LiH³⁺ at a bond length of 1 in a spheroidal cavity: a lower bound from the local energy, built term by term

An electron moves around two fixed nuclei on the z axis: A, of charge 3, at z = −0.5, and B, of charge 1, at z = 0.5. Its distances are a from A and b from B. A hard wall confines it to a + b ≤ 2. E is the ground-state energy. In atomic units, without the constant Coulomb energy between A and B,
  H = −∇²/2 + V, with V = −3/a − 1/b.
A large variational calculation gives E ≈ −3.34919 (computed). The task is to prove a lower bound without a basis set.

Use the prolate spheroidal coordinates λ = a + b and μ = a − b, and let p = λ² − μ², so that 1 ≤ λ ≤ 2, −1 ≤ μ ≤ 1 and V = 4μ/p − 8λ/p. The lowest state is unique and has no nodes, so it is a function of λ and μ. With Δ = ∇²,
  |∇λ|² = 4(λ² − 1)/p, |∇μ|² = 4(1 − μ²)/p, ∇λ·∇μ = 0, Δλ = 8λ/p, Δμ = −8μ/p.

The local energy of φ = exp(−S) is
  W = Hφ/φ = V + ΔS/2 − |∇S|²/2.
For any state ψ of this form, integration by parts gives ⟨ψ|H − W|ψ⟩ = ∫|∇ψ − ψ∇φ/φ|²/2 ≥ 0, so E ≥ inf W (Barta's inequality). Here S must be finite inside the region. It may have cusps, but no kink across a surface, which would add a delta function to W. W is concave in the coefficients of S, so optimizing them is a convex problem with one constraint for each configuration, and only a few constraints are active. Adding a multiple of f to S changes W at the rate Δf/2 − ∇S·∇f. It can raise the best bound by at most its coefficient times the sum of these rates, weighted by the active constraints' Lagrange multipliers. Limits are for ε → 0⁺. Where W diverges, the constraint is that its leading coefficient is not negative, and the rates are those of that coefficient. The rates use the printed coefficients. Multipliers and optimized values are only computed. The multipliers add up to 1, apart from those where W diverges, and negligible ones are left out. “Proved” means that W ≥ the bound, with its denominators cleared, was verified rigorously for all configurations by Bernstein subdivision. Proved bounds are rounded down, and the gaps and their percentages come from the bounds and E as printed.

Start with S = αλ + βμ + γ ln(2 − λ), for which
  W = −2β²(1 − μ²)/p + 4(α − 2)λ/p + 4(1 − β)μ/p − 4γλ/(p(2 − λ)) − 2γ(λ² − 1)/(p(2 − λ)²) − 2(α − γ/(2 − λ))²(λ² − 1)/p.
With γ = −0.8, β = 1 and α = 1.2, E ≥ −5.6 is proved, which leaves a gap of 2.3 to the computed E.
At the optimum, the active constraints are:
  (1) λ = 1.59, μ = 1 (on the axis, 0.30 from B): multiplier 0.9992
  (2) λ = 1.6, μ = −1 (on the axis, 0.30 from A): multiplier 0.0008
  (3) λ = 1, μ = ε − 1 (at A): εW → 2α + 2β − 2γ − 6, multiplier 2.7
  (4) λ = 1 + ε, μ = 1 (at B): εW → 2α − 2β − 2γ − 2, multiplier 1.4
Constraint (1) lies on μ = 1, where
  W = −4γλ/((2 − λ)(λ² − 1)) − 2γ/(2 − λ)² + 4(1 − β)/(λ² − 1) + 4(α − 2)λ/(λ² − 1) − 2(α − γ/(2 − λ))².

Each new term comes from a scan of simple ones, with constants sized from the variational wave function. Every candidate in turn is added, with all the coefficients roughly optimized, and one is picked by how much of the gap it closes, with a penalty for a long Δf. The other candidates shown are sampled afterwards, favouring those that gain, but leaving out any that beat it or nearly tie. Pairs of the candidates shown are tried too, though some may be skipped. A pair is kept only if it looks clearly better than those tried that include the term picked and have no tiny coefficient. The search also tries dropping a term that it added earlier, or changing any constant in it. These tries are reported only when they are adopted.

Round 1. About 50 candidates are tried for a term δf, including these:
  f = ln(2 + λ + μ), Δf = (8(λ − μ)/(2 + λ + μ) + 4(μ² − λ²)/(2 + λ + μ)²)/p.
  f = μ²/(1 + μ²), Δf = (8(1 − 3μ²)/(1 + μ²) + 8(7μ⁴ − 5μ²)/(1 + μ²)² + 32(μ⁴ − μ⁶)/(1 + μ²)³)/p.
  f = ln(1 + μ²), Δf = (8(1 − 3μ²)/(1 + μ²) + 16(μ⁴ − μ²)/(1 + μ²)²)/p.
  f = 1/(3 − μ), Δf = (8(1 − μ²)/(3 − μ)³ − 8μ/(3 − μ)²)/p.
  f = ln(λ² + μ²), Δf = 8(2 + λ² + μ²)/(λ² + μ²)².
  f = 1/(3 + μ), Δf = (8μ/(3 + μ)² + 8(1 − μ²)/(3 + μ)³)/p.
  f = ln(1 + λ² − μ²), Δf = (16(λ² − μ² − λ⁴ + μ⁴)/(1 + λ² − μ²)² − 8(2 − 3λ² − 3μ²)/(1 + λ² − μ²))/p.
With all the coefficients optimized again:
  f | rates at (1), (2), (3), (4) | weighted sum | best δ | bound
  ln(2 + λ + μ) | −2.5, −2.7, 2, 0 | 2.9 | 0.95 | −5.31
  μ²/(1 + μ²) | −1.3, −1.3, −1, −1 | −5.4 | −0.30 | −3.94
  ln(1 + μ²) | −2.6, −2.6, −2, −2 | −11 | −0.18 | −3.61
  1/(3 − μ) | −0.65, 0.16, 0.13, −0.5 | −1.0 | −2.1 | −3.47
  ln(λ² + μ²) | −9.6, −9.8, 0, 0 | −9.6 | −0.16 | −4.04
  1/(3 + μ) | 0.16, −0.64, −0.5, 0.13 | −1.0 | −2.2 | −3.84
  ln(1 + λ² − μ²) | −10, −10, 8, 8 | 23 | 0.13 | −3.90
Keep 1/(3 − μ), so that S = αλ + βμ + γ ln(2 − λ) + δ/(3 − μ).
With δ = −2.14, γ = −0.9, β = 1.326 and α = 0.909, E ≥ −3.473 is proved, which leaves a gap of 0.12.
At the optimum, the active constraints are:
  (1) λ = 1.59, μ = −0.7 (0.45 from A): multiplier 0.56
  (2) λ = 1, μ = −0.71 (between A and B, 0.15 from A): multiplier 0.38
  (3) λ = 1, μ = 0.7 (between A and B, 0.15 from B): multiplier 0.06
Constraint (2) lies on λ = 1, where
  W = 4(α − γ − 2)/(1 − μ²) + 4(1 − β)μ/(1 − μ²) − 4δμ/((1 − μ²)(3 − μ)²) + 4δ/(3 − μ)³ − 2(β + δ/(3 − μ)²)².

Round 2. About 45 candidates are tried for a term ηf, including these:
  f = ln(λ² + μ²).
  f = μ²/(1 + μ²).
  f = μ/λ, Δf = −8(μ/λ³ + μ/λ)/p.
  f = 1/λ, Δf = −8/(λ³p).
  f = λ³, Δf = 24(2λ³ − λ)/p.
  f = λμ², Δf = 8(λ − 2λμ²)/p.
  f = ln(0.5 + μ²), Δf = (8(1 − 3μ²)/(0.5 + μ²) + 16(μ⁴ − μ²)/(0.5 + μ²)²)/p.
With all the coefficients optimized again:
  f | rates at (1), (2), (3) | weighted sum | best η | bound
  ln(λ² + μ²) | −7.06, 10.6, 2.82 | 0.24 | no gain (meaning under about 1% of what is left to gain)
  μ²/(1 + μ²) | −0.27, −1.3, −6.4 | −1.0 | −0.0045 | −3.466
  μ/λ | −2.1, 6.8, −15 | 0.51 | no gain
  1/λ | 3.2, −8.1, −7.8 | −1.8 | −0.075 | −3.402
  λ³ | −33, 24, 24 | −7.9 | −0.016 | −3.360
  λμ² | −1.9, 6.6, −5.0 | 1.1 | no gain
  ln(0.5 + μ²) | −0.28, −1.5, −13 | −1.5 | −0.0030 | −3.466
Keep λ³, so that S = αλ + βμ + γ ln(2 − λ) + δ/(3 − μ) + ηλ³.
With η = −0.016, δ = −1.99, γ = −0.996, β = 1.303 and α = 0.8774, E ≥ −3.36 is proved, which leaves a gap of 0.011.
At the optimum, the active constraints are:
  (1) λ = 1.183, μ = −0.71 (0.24 from A): multiplier 0.799
  (2) λ = 1.76, μ = −0.7 (0.53 from A): multiplier 0.11
  (3) λ = 1.18, μ = 0.7 (0.24 from B): multiplier 0.09
  (4) λ = 1.76, μ = 0.7 (0.53 from B): multiplier 0.001

Round 3. About 35 candidates are tried for a term ζf, including these:
  f = μ², Δf = 8(1 − 3μ²)/p.
  f = μ⁵, Δf = 40(2μ³ − 3μ⁵)/p.
  f = 1/λ.
  f = 1/(3 + μ).
With all the coefficients optimized again:
  f | rates at (1), (2), (3), (4) | weighted sum | best ζ | bound
  μ² | 1.4, 0.55, −5.0, −1.7 | 0.73 | 0.0062 | −3.3562
  μ⁵ | −7.2, −2.5, 1.5, 0.52 | −5.9 | −0.00041 | −3.3578
  1/λ | −0.11, 4.8, −0.17, 4.8 | 0.43 | 0.012 | −3.3551
  1/(3 + μ) | 0.069, 0.033, 0.42, 0.15 | 0.097 | 0.037 | −3.3566
Keep 1/λ, so that S = αλ + βμ + γ ln(2 − λ) + δ/(3 − μ) + ηλ³ + ζ/λ.
With ζ = 0.012, η = −0.0179, δ = −1.98, γ = −0.9991, β = 1.3016 and α = 0.8902, E ≥ −3.3554 is proved, which leaves a gap of 0.0062.
At the optimum, the active constraints are:
  (1) λ = 1.279, μ = −0.71 (0.28 from A): multiplier 0.75
  (2) λ = 1, μ = −0.7 (between A and B, 0.15 from A): multiplier 0.14
  (3) λ = 1.8, μ = 0.7 (0.55 from B): multiplier 0.07
  (4) λ = 1, μ = 0.7 (between A and B, 0.15 from B): multiplier 0.03
  (5) λ = 1.3, μ = 0.7 (0.30 from B): multiplier 0.01

Round 4. About 35 candidates are tried for a term κf, including these:
  f = μ⁵.
  f = ln(0.3 + λ + μ), Δf = (8(λ − μ)/(0.3 + λ + μ) + 4(μ² − λ²)/(0.3 + λ + μ)²)/p.
  f = ln(λ² + μ²).
  f = μ⁴, Δf = 16(3μ² − 5μ⁴)/p.
  f = ln(3 + λ² − μ²), Δf = (16(λ² − μ² − λ⁴ + μ⁴)/(3 + λ² − μ²)² − 8(2 − 3λ² − 3μ²)/(3 + λ² − μ²))/p.
  f = μ².
One more from the sample is left out, because its weighted sum of rates is unreliable.
With all the coefficients optimized again:
  f | rates at (1), (2), (3), (4), (5) | weighted sum | best κ | bound
  μ⁵ | −5.7, −13, 0.50, 2.7, 1.1 | −6.0 | −0.00041 | −3.3531
  ln(0.3 + λ + μ) | −2.5, 9.0, −6.6, −1.2, −2.4 | −1.1 | −0.00047 | −3.3549
  ln(λ² + μ²) | −0.90, 11, −17, 2.8, −3.6 | −0.28 | −0.00058 | −3.3550
  μ⁴ | 4.6, 11, −0.16, −0.86, −0.37 | 4.9 | 0.00063 | −3.3525
  ln(3 + λ² − μ²) | −0.48, 3.4, −9.8, 6.7, 0.43 | −0.36 | −0.0052 | −3.3539
  μ² | 1.1, 2.8, −1.6, −8.9, −3.8 | 0.8 | 0.0062 | −3.3516
Keep μ², so that S = αλ + βμ + γ ln(2 − λ) + δ/(3 − μ) + ηλ³ + ζ/λ + κμ².
With κ = 0.0062, ζ = 0.012, η = −0.0178, δ = −2.21, γ = −0.99897, β = 1.32731 and α = 0.889645, E ≥ −3.3517 is proved, which leaves a gap of 0.0025.

In all, S = 0.889645λ + 1.32731μ − 0.99897 ln(2 − λ) − 2.21/(3 − μ) − 0.0178λ³ + 0.012/λ + 0.0062μ²
gives E ≥ −3.3517. The gap is 0.11% of the first one. Optimized, all the terms give −3.3516, and leaving out one that was added earlier would give:
  without 1/(3 − μ): −3.469
  without λ³: −3.398
  without 1/λ: −3.3562